Density-matrix bounds for HMgSH as Mg–S–H2 bends, (4e, 4o)

The model geometry is planar Cs, with these bond lengths in Å: Mg–S 2.32; Mg–H1 1.69; S–H2 1.34. Angles: S–Mg–H1 180°, H2–S–Mg 94°. From there the angle Mg–S–H2 is set to θ = 75°, 90°, 105°, 120°, 135°, 150°, 165° and 180°, the two arms turning rigidly in the molecular plane. At each point H is the Coulomb Hamiltonian of 4 electrons in the 4 natural orbitals of a ¹A′ CASSCF/cc-pVDZ solution, with 13 inner orbitals (11 a′, 2 a″) kept full. This finite model is defined by its integrals in double precision, and its lower bounds say nothing about the continuum.

Orbitals at 90° (Cs labels; main atomic weights; outer means beyond the valence shells):
1 (a″): S 3pπ
2 (a′): on S; S 3p 83%, S 3s 9%
3 (a′): outer
4 (a″): outer S d

E(θ) is H's lowest singlet eigenvalue, in millihartree (mEh) from −598.334 hartree. The correlation energy will mean its depth below the restricted Hartree–Fock solution of H that is reached from Φ, the closed-shell determinant of these orbitals with most weight in that state. How do the lower bounds hold up along this path, and do MP2 or coupled cluster fall below them?

Energy bounds are rounded outwards (lower ones down, upper ones up), and MP2, CCSD and CCSD(T) energies towards E. The bounds' gaps, and the percentages that follow, come from the printed numbers, and are rounded up where marked ≤.

⟨H⟩ is linear in the one- and two-electron density matrices (the moments), so its minimum under conditions that every state obeys is a lower bound, here certified in interval arithmetic. The minimizing moments are called the optimum. With annihilators a, occupations n = a†a and their total N, ⟨B†B⟩ ≥ 0 for any linear combination B of monomials aa (D), a†a† (Q) or a†a (G). For aaa (T1) or a†aa (T2), the three-electron terms cancel in ⟨B†B + BB†⟩ ≥ 0. The moments are spin-invariant, and obey the sum rules ⟨X(N − 4)⟩ = ⟨XS_z⟩ = 0 for X = 1 or a†a.

Full CI gives the trial state Ψ (¹A′), which is numerically exact, so the gaps below are the lower bounds' own slack.
θ | natural occupations | weight of Φ | correlation energy | E ≤
75° | 1.99 1.98 0.02 0.02 | 0.98 | 26.9 | −22.489
90° | 1.99 1.98 0.02 0.02 | 0.98 | 26.8 | −26.415
105° | 1.99 1.98 0.02 0.02 | 0.98 | 26.4 | −25.373
120° | 1.99 1.98 0.02 0.02 | 0.98 | 25.8 | −19.983
135° | 1.99 1.98 0.02 0.01 | 0.98 | 25.1 | −11.507
150° | 1.99 1.98 0.02 0.01 | 0.99 | 24.1 | −2.094
165° | 1.99 1.98 0.02 0.01 | 0.99 | 23.0 | 5.507
180° | 1.99 1.98 0.02 0.01 | 0.99 | 22.1 | 8.866

Lower bounds, with each gap as a share of the correlation energy:
θ | DQ | DQG | DQG+T1 | DQG+T1+T2
75° | −82.0 (221%) | −22.951 (1.7%) | −22.578 (0.33%) | −22.490 (≤ 0.0038%)
90° | −85.4 (220%) | −26.870 (1.7%) | −26.506 (0.34%) | −26.416 (≤ 0.0038%)
105° | −83.1 (219%) | −25.805 (1.6%) | −25.463 (0.34%) | −25.374 (≤ 0.0038%)
120° | −75.9 (217%) | −20.398 (1.6%) | −20.071 (0.34%) | −19.984 (≤ 0.0039%)
135° | −64.9 (213%) | −11.920 (1.6%) | −11.592 (0.34%) | −11.508 (≤ 0.0040%)
150° | −52.3 (208%) | −2.487 (1.6%) | −2.175 (0.34%) | −2.095 (≤ 0.0042%)
165° | −40.6 (200%) | 5.146 (1.6%) | 5.428 (0.34%) | 5.506 (≤ 0.0044%)
180° | −32.9 (189%) | 8.047 (3.7%) | 8.787 (0.36%) | 8.865 (≤ 0.0046%)
mean seconds | 0.01 | 0.03 | 0.04 | 0.08

Next is the DQG optimum, uncertified. An eigenvalue is the least value of a condition's mean square over B with coefficients of norm 1 (– if above −10⁻⁵).
θ | DQG gap | largest difference from Ψ's occupations | T1 eigenvalue | T2 eigenvalue | gap closed by T1
75° | 0.462 | 0.0014 | −0.0022 | −0.0037 | 81%
90° | 0.455 | 0.0015 | −0.0022 | −0.0037 | 80%
105° | 0.432 | 0.0014 | −0.0020 | −0.0034 | 79%
120° | 0.415 | 0.0012 | −0.0017 | −0.0029 | 79%
135° | 0.413 | 0.0010 | −0.0014 | −0.0025 | 79%
150° | 0.393 | 0.0011 | −0.0014 | −0.0024 | 79%
165° | 0.361 | 0.0017 | −0.0017 | −0.0026 | 78%
180° | 0.819 | 0.0023 | −0.0023 | −0.0037 | 90%

At 90°, Ψ has the leading weights |2200⟩ 0.983, |1111⟩ 0.0070, |2020⟩ 0.0048 (digits are occupations of that point's natural orbitals, in order). The DQG optimum violates T1, for example on orbitals 1 [S 3pπ], 2 [on S], 3 [outer] and 4 [outer S d]. Take B₁ = a₄↑a₃↑a₂↓ and B₂ = a₄↓a₄↑a₁↑ (braces are anticommutators).
rounded mean of | Ψ | DQG
{B₁†, B₁} = n₂↓n₃↑n₄↑ + (1−n₂↓)(1−n₃↑)(1−n₄↑) = 1 − n₂↓ − n₃↑ − n₄↑ + n₂↓n₃↑ + n₂↓n₄↑ + n₃↑n₄↑ | 0.0043 | 0.0040
{B₂†, B₂} = n₁↑n₄↑n₄↓ + (1−n₁↑)(1−n₄↑)(1−n₄↓) | 0.0032 | 0.0018
{B₁†, B₂} = −[n₄↑ + (1−n₄↑)]a†₂↓a†₃↑a₄↓a₁↑ = −a†₂↓a†₃↑a₄↓a₁↑ | −0.0036 | −0.0044
In the last column the cross term's size exceeds the Cauchy–Schwarz limit √(0.0040×0.0018) = 0.0027. For B = B₁ + B₂, ⟨B†B + BB†⟩ = 0.0040 + 0.0018 − 2×0.0044 = −0.0030, against 0.0003 in Ψ. Alone, this 2×2 block gives E ≥ −26.766, closing 23% of the gap.

At 180°, where the DQG gap is largest in mEh, Ψ has the leading weights |2200⟩ 0.986, |2020⟩ 0.0058, |1111⟩ 0.0050. The DQG optimum violates T1, for example on orbitals 1 [S 3pπ], 2 [on S], 3 [partly outer] and 4 [outer S d]. Take B₁ = a₃↑a₂↓a₁↑ and B₂ = a₄↑a₁↓a₁↑.
rounded mean of | Ψ | DQG
{B₁†, B₁} = n₁↑n₂↓n₃↑ + (1−n₁↑)(1−n₂↓)(1−n₃↑) = 1 − n₁↑ − n₂↓ − n₃↑ + n₁↑n₂↓ + n₁↑n₃↑ + n₂↓n₃↑ | 0.0030 | 0.0020
{B₂†, B₂} = n₁↑n₁↓n₄↑ + (1−n₁↑)(1−n₁↓)(1−n₄↑) | 0.0014 | −0.0004
{B₁†, B₂} = [n₁↑ + (1−n₁↑)]a†₂↓a†₃↑a₄↑a₁↓ = a†₂↓a†₃↑a₄↑a₁↓ | −0.0018 | −0.0018
The last column's −0.0004 for B₂ is already impossible, and the cross term makes it worse. For B = B₁ + B₂, ⟨B†B + BB†⟩ = 0.0020 − 0.0004 − 2×0.0018 = −0.0020, against 0.0008 in Ψ. Alone, this 2×2 block gives E ≥ 8.406, closing 44% of the gap.

MP2, CCSD (iterated from the CISD amplitudes) and CCSD(T) are floating-point values for the same H, on the restricted Hartree–Fock solution that Φ relaxes to.
θ | HOMO–LUMO gap (hartree) | MP2 | CCSD | CCSD(T)
75° | 0.90 | −17.0 | −22.456 | −22.457
90° | 0.90 | −20.9 | −26.383 | −26.384
105° | 0.90 | −19.9 | −25.343 | −25.344
120° | 0.92 | −14.7 | −19.955 | −19.956
135° | 0.94 | −6.3 | −11.479 | −11.483
150° | 0.96 | 2.9 | −2.066 | −2.073
165° | 0.96 | 10.5 | 5.537 | 5.525
180° | 0.89 | 14.1 | 8.893 | 8.882
All the values shown lie above the upper bounds, and so above E.

One point's lower bound and another's upper bound enclose E(180°) − E(90°), which the trial energies put at 35.281.
conditions | at least | at most | width over that
DQG | 8.047 − (−26.415) = 34.462 | 8.866 − (−26.870) = 35.736 | 3.6%
DQG+T1 | 8.787 − (−26.415) = 35.202 | 8.866 − (−26.506) = 35.372 | 0.48%
DQG+T1+T2 | 8.865 − (−26.415) = 35.28 | 8.866 − (−26.416) = 35.282 | 0.0057%
DQG proves that 90° is the lowest of these points in this orbital space, whereas DQ cannot rule out 75°, 105°, 120°, 135°, 150°, 165° or 180°.